4 to 39 fermions held together by a power-law potential

N identical fermions move in the three-dimensional continuum at zero total momentum, with H = Σpᵢ²/2m + Σv(rᵢⱼ) over all pairs and v(r) = r⁶. Units are ħ = m = 1. They have two spin states. Bound the bottom E of the spectrum when these hold 3 + 1, 3 + 2, 6 + 2 or 35 + 4 particles.

Bounds are rounded outwards (lower ones down, upper ones up), with each boson energy in the summary rounded up. Gaps come from the printed numbers.

Pairs. At zero total momentum H is the sum over pairs of ap² + v with a = 2/N (Hall–Post), so an even pair is above that operator's lowest even level, and an odd pair above its lowest odd one. Even pairs outnumber odd ones by at most Σ(column − row) over the Young diagram whose columns are the spin populations.
Stars. H is also half the sum, over each choice of a central particle, of the others moving independently around it in ap² + v with a = 1/(N − 1) (Lévy-Leblond). They must fill its levels by Pauli's rule. Let Fₙ be the sum of the lowest n states; labels such as 1p count the levels within a partial wave. A spin state with n particles then contributes [(N − n)Fₙ + nFₙ₋₁]/2.
Upper bounds come from determinants of oscillator orbitals, the lowest being exp(−r²/2s), filled in the order x, y, z, xx, xy, xz, yy, …. With Q quanta, their internal kinetic energy is (Q + (3/2)(N − 1))/2s, and their potential energy is a sum of Talmi integrals Iₖ, the means of v in the densities r²ᵏ exp(−r²/2s). As v is convex in r², any tangent α + λr² lies below it, and that solvable problem bounds E from the same side (envelope theory).

N = 3 + 1. At a = 1/2 the even and odd levels are at least 2.579 and 5.033. The diagram gives −2, so at least 4 of the 6 pairs are odd, and E ≥ 2 × 2.579 + 4 × 5.033 ≥ 25.29. At a = 1/3 the lowest states are at or above 1.903 (1s) and 3.713 (1p ×3), so E ≥ 0.5 F₃ + 1.5 F₂ + 1.5 F₁ = 0.5 × 9.329 + 1.5 × 5.616 + 1.5 × 1.903 ≥ 15.94. The determinant has Q = 2 and ⟨H⟩ = 3.25/s + 2I₀ + 4I₁. At s = 0.165, I₀, I₁, … ≈ 0.4717, 1.415, so ⟨H⟩ ≈ 19.6970 + 6.6034 and E ≤ 26.31. The tangent at r = 0.97 has α ≈ −1.666 and λ ≈ 2.656, so E ≥ 6α + 6.5√(8λ) ≥ 19.96.

N = 3 + 2. At a = 2/5 the even and odd levels are at least 2.182 and 4.257. The diagram gives −2, so at least 6 of the 10 pairs are odd, and E ≥ 4 × 2.182 + 6 × 4.257 ≥ 34.27. At a = 1/4 the lowest states are at or above 1.533 (1s) and 2.993 (1p ×3), so E ≥ F₃ + 3 F₂ + F₁ = 1 × 7.519 + 3 × 4.526 + 1 × 1.533 ≥ 22.63. The determinant has Q = 3 and ⟨H⟩ = 4.5/s + (7/2)I₀ + (11/2)I₁ + I₂. At s = 0.152, I₀, I₁, … ≈ 0.3687, 1.106, 2.434, so ⟨H⟩ ≈ 29.61 + 9.81 and E ≤ 39.42. The tangent at r = 0.951 has α ≈ −1.4795 and λ ≈ 2.4538, so E ≥ 10α + 9√(10λ) ≥ 29.78.

N = 6 + 2. At a = 1/4 the even and odd levels are at least 1.533 and 2.993. The diagram gives −14, so at least 21 of the 28 pairs are odd, and E ≥ 7 × 1.533 + 21 × 2.993 ≥ 73.58. At a = 1/7 the lowest states are at or above 1.008 (1s), 1.967 (1p ×3) and 3.103 (1d ×5), so E ≥ F₆ + 3 F₅ + 3 F₂ + F₁ = 1 × 13.115 + 3 × 10.012 + 3 × 2.975 + 1 × 1.008 ≥ 53.08. The determinant has Q = 8 and ⟨H⟩ = 9.25/s + (91/16)I₀ + (311/16)I₁ − (63/16)I₂ + (109/16)I₃. At s = 0.125, I₀, I₁, … ≈ 0.2051, 0.6152, 1.354, 2.514, so ⟨H⟩ ≈ 74.00 + 24.92 and E ≤ 98.92. The tangent at r = 0.935 has α ≈ −1.3363 and λ ≈ 2.2928, so E ≥ 28α + 18.5√(16λ) ≥ 74.63.

N = 35 + 4. At a = 2/39 the even and odd levels are at least 0.4675 and 0.9122. The diagram gives −597, so at least 669 of the 741 pairs are odd, and E ≥ 72 × 0.4675 + 669 × 0.9122 ≥ 643.9. At a = 1/38 the lowest states are at or above 0.2834 (1s), 0.5531 (1p ×3), 0.8725 (1d ×5), 0.9758 (2s), 1.2350 (1f ×7), 1.3897 (2p ×3), 1.6361 (1g ×9), 1.8346 (2d ×5) and 1.9143 (3s), so E ≥ 2 F₃₅ + 17.5 F₃₄ + 17.5 F₄ + 2 F₃ = 2 × 45.9073 + 17.5 × 43.9930 + 17.5 × 1.9427 + 2 × 1.3896 ≥ 898.4. The determinant has Q = 108 and ⟨H⟩ ≈ 82.5/s + (1.43514×10⁶) s³. At s = 0.0662, ⟨H⟩ ≈ 1246.2 + 416.4 and E ≤ 1662.6. The tangent at r = 0.867 has α ≈ −0.84946 and λ ≈ 1.6951, so E ≥ 741α + 165√(78λ) ≥ 1267.8.

Summary. The first bound puts every pair in the even level. The gap is between the best lower bound and the upper one, relative to the trial state's kinetic energy.
N | no Pauli rule | parity | stars | envelope | upper bound | gap
3 + 1 | 15.47 | 25.29 | 15.94 | 19.96 | 26.31 | 5.2% (parity)
3 + 2 | 21.82 | 34.27 | 22.63 | 29.78 | 39.42 | 17% (parity)
6 + 2 | 42.92 | 73.58 | 53.08 | 74.63 | 98.92 | 33% (envelope)
35 + 4 | 346.4 | 643.9 | 898.4 | 1267.8 | 1662.6 | 32% (envelope)
Subtracting the energy of a Gaussian state of as many bosons proves that antisymmetry costs at least 25.29 − 16.16 = 9.13 for N = 4, 34.27 − 22.77 = 11.50 for N = 5, 74.63 − 44.82 = 29.81 for N = 8 and 1267.8 − 361.5 = 906.3 for N = 39.